Stretching zero-point energy of dibromoarsine

Consider the 3 bonds of dibromoarsine (SMILES Br[AsH]Br), leaving out all other motion: 1 and 2 are As–Br (2.370 Å, a = 1.4 Å⁻¹); 3 is As–H (1.530 Å, a = 1.56 Å⁻¹). With Δrᵢ a bond's extension and aᵢ its Morse parameter, let xᵢ = aᵢΔrᵢ ∈ ℝ, pᵢ = −i∂/∂xᵢ and yᵢ = 1 − exp(−xᵢ). Wilson's kinetic matrix and B3LYP/def2-TZVPP force constants, rounded and without couplings under 0.4%, give symmetric matrices g and f. In cm⁻¹, H = p·gp + y·fy, with

p·gp = 0.86(p₁² + p₂²) + 41.3p₃² − 0.2p₁p₂ − 0.056(p₁p₃ + p₂p₃),
y·fy = 23000(y₁² + y₂²) + 28100y₃² + 4900y₁y₂.

Bound its lowest eigenvalue E. All claims are about this model, not about experiment.

Bounds, including any figure marked "at least", are rounded outwards (lower ones down, upper ones up); within lower bounds, ε and d·η/2 are rounded up, and the bonds' energies down, while the full N is shrunk slightly. The percentages below come from the printed numbers.

Uncoupled, each bond would be a Morse oscillator with energy √(gᵢᵢfᵢᵢ) − gᵢᵢ/4, in all 2·140.426 + 1066.954 = 1347.806. Since |2gᵢⱼpᵢpⱼ| ≤ ε(gᵢᵢpᵢ² + gⱼⱼpⱼ²) for ε = |gᵢⱼ|/√(gᵢᵢgⱼⱼ), and likewise for f, paying for the cross terms leaves the shares (0.878, 0.878, 0.99) of the gᵢᵢ and (0.893, 0.893, 1) of the fᵢᵢ. So E ≥ 2·124.34 + 1061.65 = 1310.33, and with one quantum in bond 1 the next level is at least 1557.89.

Completing a square with any vector field F(x) gives p·gp ≥ div F − F·g⁻¹F. Take F = N(y − η) for a matrix N with diagonal d, so that div F = Σdᵢ(1 − yᵢ), and put η = f⁻¹d/2. What remains is a quadratic form, and

E ≥ tr N − d·η/2 whenever f − Nᵀg⁻¹N ⪰ 0.

For N = diag(138.1, 138.1, 1075.3) that matrix has the pivots 519, 467, 2.74, and E ≥ 1351.5 − 10.67. The choice N = √(gf) makes the matrix vanish. Its trace is half the sum of the harmonic frequencies 278.1, 280.9, 2154.6, which before their rounding is at least 1356.8078. It has d = (139.76, 139.76, 1077.28) and η = (0.00275, 0.00275, 0.0192), whose unrounded values give d·η/2 ≤ 10.7088. A rounded version that passes the test exactly is N = [139.76, −0.69, −0.65; −0.69, 139.76, −0.65; −0.59, −0.59, 1077.26], which gives 1346.071.

From above, take the product of exp(−bᵢ(1 − mᵢ)xᵢ + bᵢyᵢ), with b = (163.5, 163.5, 26.08) and means ⟨y⟩ = m = (0.00276, 0.00276, 0.0192). Its energy is 668.43 (kinetic) + 668.67 (variances) + 10.75 (m·fm). Ritz's method multiplies it by polynomials in y. Each distance below is to the best opposite bound, 1346.101038 or 1346.101055, relative to the anharmonic correction 10.7088.

method | bound | distance | time
N diagonal | ≥ 1340.83 | 49% | 20 ms
N full (9 entries) | ≥ 1346.0990 | 0.019% | 3 ms
degree 0 (1 function) | ≤ 1347.9 | 17% | 20 ms
degree 2 (10 functions) | ≤ 1346.116 | 0.14% | 20 ms
degree 4 (35 functions) | ≤ 1346.10122 | 0.0017% | 20 ms
degree 6 (84 functions) | ≤ 1346.101055 | 0.00016% | 20 ms

Temple's inequality, with the variance 0.003184 at degree 6 and the next level's bound 1557.89, gives E ≥ 1346.101038. That beats the full N. So 1346.101038 ≤ E ≤ 1346.101055 for dibromoarsine, and the uncoupled value is too high by at least 1.7.

Forcing some entries of N to zero, and maximizing its trace again, shows what the 2 kinds of pair with the largest |NᵢⱼNⱼᵢ| are worth; the loss is the fall in the lower bound. Couplings are relative to the geometric mean of the diagonal, and the correlation of the y's is the Ritz state's.

pairs | bonds | in g | in f | correlation | loss
(1,2) | As–Br, As–Br | −0.116 | 0.107 | −0.111 | 1.4
(1,3) (2,3) | As–Br, As–H | −0.005 | 0 | −0.002 | 2.7

For other masses, recalculate the full N, and the Ritz value at degree 6 with b and m adapted to the new g. A deuteron on bond 3 makes g₃₃ = 20.96 and 1041.3500 ≤ E ≤ 1041.3521.

Gaps and ratios use the printed bounds unless stated. Intermediate decimals and uncertified values are each rounded from full precision. The final lower bound is from Temple's inequality. The rounded N that is printed proves less.